Lower bounds from spin-reflection positivity for a 12-site piece of the triangular lattice in the attractive Hubbard model

The sites, with one orbital each, lie on a triangular grid:

 1   2
   3   4   5   6
     7   8   9
  10  11
    12

The 21 nearest-neighbour bonds are 1–2–3–4–5–6, 7–8–9, 10–11–12, 1–3, 2–4, 3–7, 4–7, 4–8, 5–8, 5–9, 6–9, 7–10, 7–11, 8–11 and 10–12. The Hamiltonian is H = −t Σ hᵢⱼ + U Σ nᵢ↑nᵢ↓, where hᵢⱼ = Σσ (c†ᵢσ cⱼσ + h.c.) hops along a bond. Here t = 1 and U = −2, so energies are in units of t.

E(N) is the lowest energy of this finite lattice model with N electrons. We certify E(14) and its even neighbours.

Bounds are rounded outwards (lower ones down, upper ones up), unless marked ≈. Differences and percentages come from the printed numbers, and errors marked < are rounded up.

Every multiplet of 14 electrons has a state with seven of each spin. Its amplitudes form a 792×792 matrix W, indexed by the up and down occupations a and b. H acts as L(W) = TW + WT + D∘W, where T is the one-body operator for seven spinless fermions, ∘ multiplies entries and D(a, b) = −2a·b. So D is minus a Gram matrix.

Replacing a Hermitian W by |W| can't raise that term and changes no other, so some lowest state has W₀ ⪰ 0 (Lieb). If W ≻ 0 and L(W) ⪰ eW, then E(14) tr(W₀W) = tr(W₀L(W)) ≥ e tr(W₀W). This matrix form of Barta's bound needs only 792×792 factorizations for 627,264 amplitudes. The one-electron levels are −3.946, −2.330 (twice), −0.748, 0.202 (twice), 1 (three times), 1.694 and 2.128 (twice). W = 1 has L(W) = 2T − 14, so the lowest seven give e ≈ 2×(−7.950) − 14 = −29.900. The best determinant found gives −24.75316 and a converged Lanczos vector −25.43953. Errors below are measured from the latter, as shares of the correlation energy between the two, 0.68637.

The matrix exp(−βT) is a number-projected BCS state, and multiplying its entries by exp(−gD), a Gutzwiller factor, keeps it positive. With tr W² = 1 and δ = 10⁻⁷ added to the diagonal, the largest e and the Rayleigh quotient bracket E(14) (a dash is below −100):

β | g = 0 | g = 0.05 | g = 0.1 | g = 0.2 | g = 0.3
0.3 | [−27.1, −22.5] | [−27.2, −22.1] | [−27.4, −21.7] | [−27.7, −20.7] | [−28.0, −19.8]
0.5 | [−29.7, −24.1] | [−26.41, −23.9] | [−26.6, −23.7] | [−27.0, −22.9] | [−27.3, −21.9]
0.7 | [−85, −24.71] | [−28.2, −24.68] | [−26.13, −24.55] | [−26.5, −24.0] | [−26.9, −23.1]
1.5 | [–, −24.96] | [−57, −25.18] | [−31.9, −25.29] | [−26.04, −25.18] | [−26.19, −24.66]
3 | [–, −24.76] | [−68, −25.04] | [−49, −25.22] | [−42, −25.27] | [−39, −24.93]
10 | [–, −24.63] | [–, −24.92] | [–, −25.11] | [–, −25.20] | [−85, −24.90]

The best lower bound here, at β = 1.5 and g = 0.2, errs by 87%, and the best upper bound, at β = 1.5 and g = 0.1, by 22%. The latter state's own lower bound is worse than that of W = 1. Lanczos vectors grown from W = 1 needn't be positive, so δ is tuned for their lower bounds.

steps | least eigenvalue of W | δ | E(14) ≥ | error | E(14) ≤ | error
4 | −0.03 | 0.03 | −27.12 | 245% | −23.587 | 270%
8 | −0.006 | 0.03 | −26.04 | 87% | −25.195 | 36%
12 | −0.002 | 0.03 | −26.70 | 184% | −25.412 | 4.0%
16 | −5×10⁻⁴ | 0.003 | −25.85 | 60% | −25.4366 | 0.43%
24 | −7×10⁻⁵ | 3×10⁻⁴ | −25.536 | 14% | −25.43949 | 0.0058%
32 | 6×10⁻⁶ | 3×10⁻⁵ | −25.4427 | 0.46% | −25.43953 | <0.002%

After 100 Lanczos steps, W's eigenvalues begin 0.525, 0.519, 0.519, 0.141 and 0.122. With δ = 10⁻⁷ it proves −25.43955 ≤ E(14) ≤ −25.43953, in 4.3 s. Other sectors go the same way.

N | size of W | free electrons | E(N) ≥ | E(N) ≤ | E(N) − E(N − 2)
8 | 495 | −18.708 | −21.9231 | −21.9230 | –
10 | 792 | −18.304 | −23.4666 | −23.4665 | [−1.5436, −1.5434]
12 | 924 | −17.900 | −24.8822 | −24.8821 | [−1.4157, −1.4155]
14 | 792 | −15.900 | −25.4396 | −25.4395 | [−0.5575, −0.5573]
16 | 495 | −13.900 | −25.9462 | −25.9461 | [−0.5067, −0.5065]
18 | 220 | −11.900 | −26.3960 | −26.3959 | [−0.4499, −0.4497]

So at N = 14 the next pair costs 0.0506 to 0.0510 more than the last, against 0.000 for free electrons.